Consistent marginals for the spin-1 XX two-sublattice chain with rhombic anisotropy and a staggered field along x

Each cell n ∈ ℤ has spins aₙ and bₙ of length 1 (ħ = 1), and

H = Σₙ [aˣₙbˣₙ + aʸₙbʸₙ + bˣₙaˣₙ₊₁ + bʸₙaʸₙ₊₁ − [(aˣₙ)² − (aʸₙ)²] − [(bˣₙ)² − (bʸₙ)²] + 0.1 aˣₙ − 0.1 bˣₙ].

Bound the ground-state energy per cell, e, by requiring a cluster's density matrix to look translation invariant.

Gaps and percentages come from the printed, rounded numbers, unless stated otherwise.

On the consecutive sites a₁, b₁, a₂, b₂ (written a₁…b₂), sharing each term equally among its copies gives

K = (1/2) (aˣ₁bˣ₁ + aʸ₁bʸ₁ + aˣ₂bˣ₂ + aʸ₂bʸ₂) + bˣ₁aˣ₂ + bʸ₁aʸ₂ − (1/2) [(aˣ₁)² − (aʸ₁)² + (aˣ₂)² − (aʸ₂)² + (bˣ₁)² − (bʸ₁)² + (bˣ₂)² − (bʸ₂)²] + (1/20) (aˣ₁ + aˣ₂) − (1/20) (bˣ₁ + bˣ₂),

whose translates add up to H. The lowest of the 81 levels of K is −3.4289. So e ≥ −3.4289 (bounds are verified and rounded outwards). Averaged over translations, the true state has the same reduced density matrix (marginal) on a₁b₁ and a₂b₂, and minimizing ⟨K⟩ under that condition raises the bound to −3.3725. To see what matters, each row below requires one more operator to have the same mean on all its copies in the cluster. Each was picked for its gain and simplicity, from up to 13 tried at that step.

operator | copies' means in the previous optimal density matrix | e ≥ | part of the full gain so far | lost if only this row is dropped (from unrounded values)
(aˣₙ)² − (aʸₙ)² | 0.70, 0.53 | −3.4076 | 38% | 36%
(bˣₙ)² − (bʸₙ)² | 0.54, 0.70 | −3.3848 | 78% | 36%
aˣₙ(bᶻₙ)² | −0.595, −0.565 | −3.3779 | 90% | 8%
(aᶻₙ)²bˣₙ | 0.570, 0.602 | −3.3732 | 99% | 8%

The multipliers of these conditions add terms that cancel between translates. Rounded, they give the certificate

K′ = 0.5 (aˣ₁bˣ₁ + aʸ₁bʸ₁) + 0.5 (aˣ₂bˣ₂ + aʸ₂bʸ₂) + bˣ₁aˣ₂ + bʸ₁aʸ₂ + 0.1 [(aˣ₁)² − (aʸ₁)²] − 1.1 [(aˣ₂)² − (aʸ₂)²] − 1.1 [(bˣ₁)² − (bʸ₁)²] + 0.1 [(bˣ₂)² − (bʸ₂)²] + 0.05 aˣ₁ + 0.05 aˣ₂ − 0.05 bˣ₁ − 0.05 bˣ₂ − 0.3 aˣ₁(bᶻ₁)² + 0.3 aˣ₂(bᶻ₂)² − 0.3 (aᶻ₁)²bˣ₁ + 0.3 (aᶻ₂)²bˣ₂.

The lowest of the 81 levels of K′ is −3.373602. So e ≥ −3.37361. The last row's −3.3732 uses the multipliers before rounding, and the full −3.3725 uses all the conditions, in separate certificates.

Matrix-product states of bond dimension χ give e ≤ −3.3681 (χ = 2) and −3.37125 (χ = 4 to 32). The best product state found has −3.31897, so the correlation energy is about 0.05228. The table's three lower bounds impose no condition, equal means for the terms of H, and equal marginals. The gap from the third to −3.37125 is given relative to the correlation energy.

best cluster tried of each length | states | no condition | terms of H | marginals | gap | time
a₁b₁a₂ | 27 | −3.399 | −3.399 | −3.399 | 53% | 0.5 s
a₁…b₂ | 81 | −3.4289 | −3.3727 | −3.3725 | 2.4% | 0.08 s
a₁…a₃ | 243 | −3.391 | −3.37161 | −3.37143 | 0.34% | 1 s

Hence −3.37143 ≤ e ≤ −3.37125. The lower bound comes from the marginals on a₁…a₃, by a separate certificate that is not printed. On a₁…a₃, operators outside H close 50% of the gap left at −3.37161.

uncertified mean | optimum on 4 spins | on 5 | trial state
aˣₙbˣₙ + aʸₙbʸₙ | −0.997 | −0.996 | −0.995
bˣₙaˣₙ₊₁ + bʸₙaʸₙ₊₁ | −0.997 | −0.996 | −0.995
(aˣₙ)² − (aʸₙ)² | 0.593 | 0.593 | 0.594
(bˣₙ)² − (bʸₙ)² | 0.593 | 0.593 | 0.594
aˣₙ | −0.964 | −0.966 | −0.966
bˣₙ | 0.964 | 0.966 | 0.966
aˣₙ(bᶻₙ)² | −0.583 | −0.585 | −0.585
(aᶻₙ)²bˣₙ | 0.583 | 0.585 | 0.585

The optimum has entropy under 0.01 bits on a₁…b₂ but 0.11 on a₁b₁, a drop that no translation-invariant state can have. On a₁…a₃ the drop is 0.094 bits.

With coefficient g on O = −aˣₙ + bˣₙ, equal marginals within a₁…a₃ and freshly optimized trial states with χ ≤ 16 give:

g | e ≥ | e ≤ | product state | gap | ⟨O⟩ at the optimum | in the trial state
−0.05 | −3.27493 | −3.27471 | −3.22191 | 0.42% | 1.927 | 1.929
−0.1 | −3.37143 | −3.37125 | −3.31897 | 0.34% | 1.932 | 1.933
−0.15 | −3.46813 | −3.46796 | −3.41617 | 0.33% | 1.936 | 1.936
−0.2 | −3.56499 | −3.56484 | −3.51350 | 0.29% | 1.939 | 1.939
−0.3 | −3.75915 | −3.75900 | −3.70853 | 0.30% | 1.944 | 1.944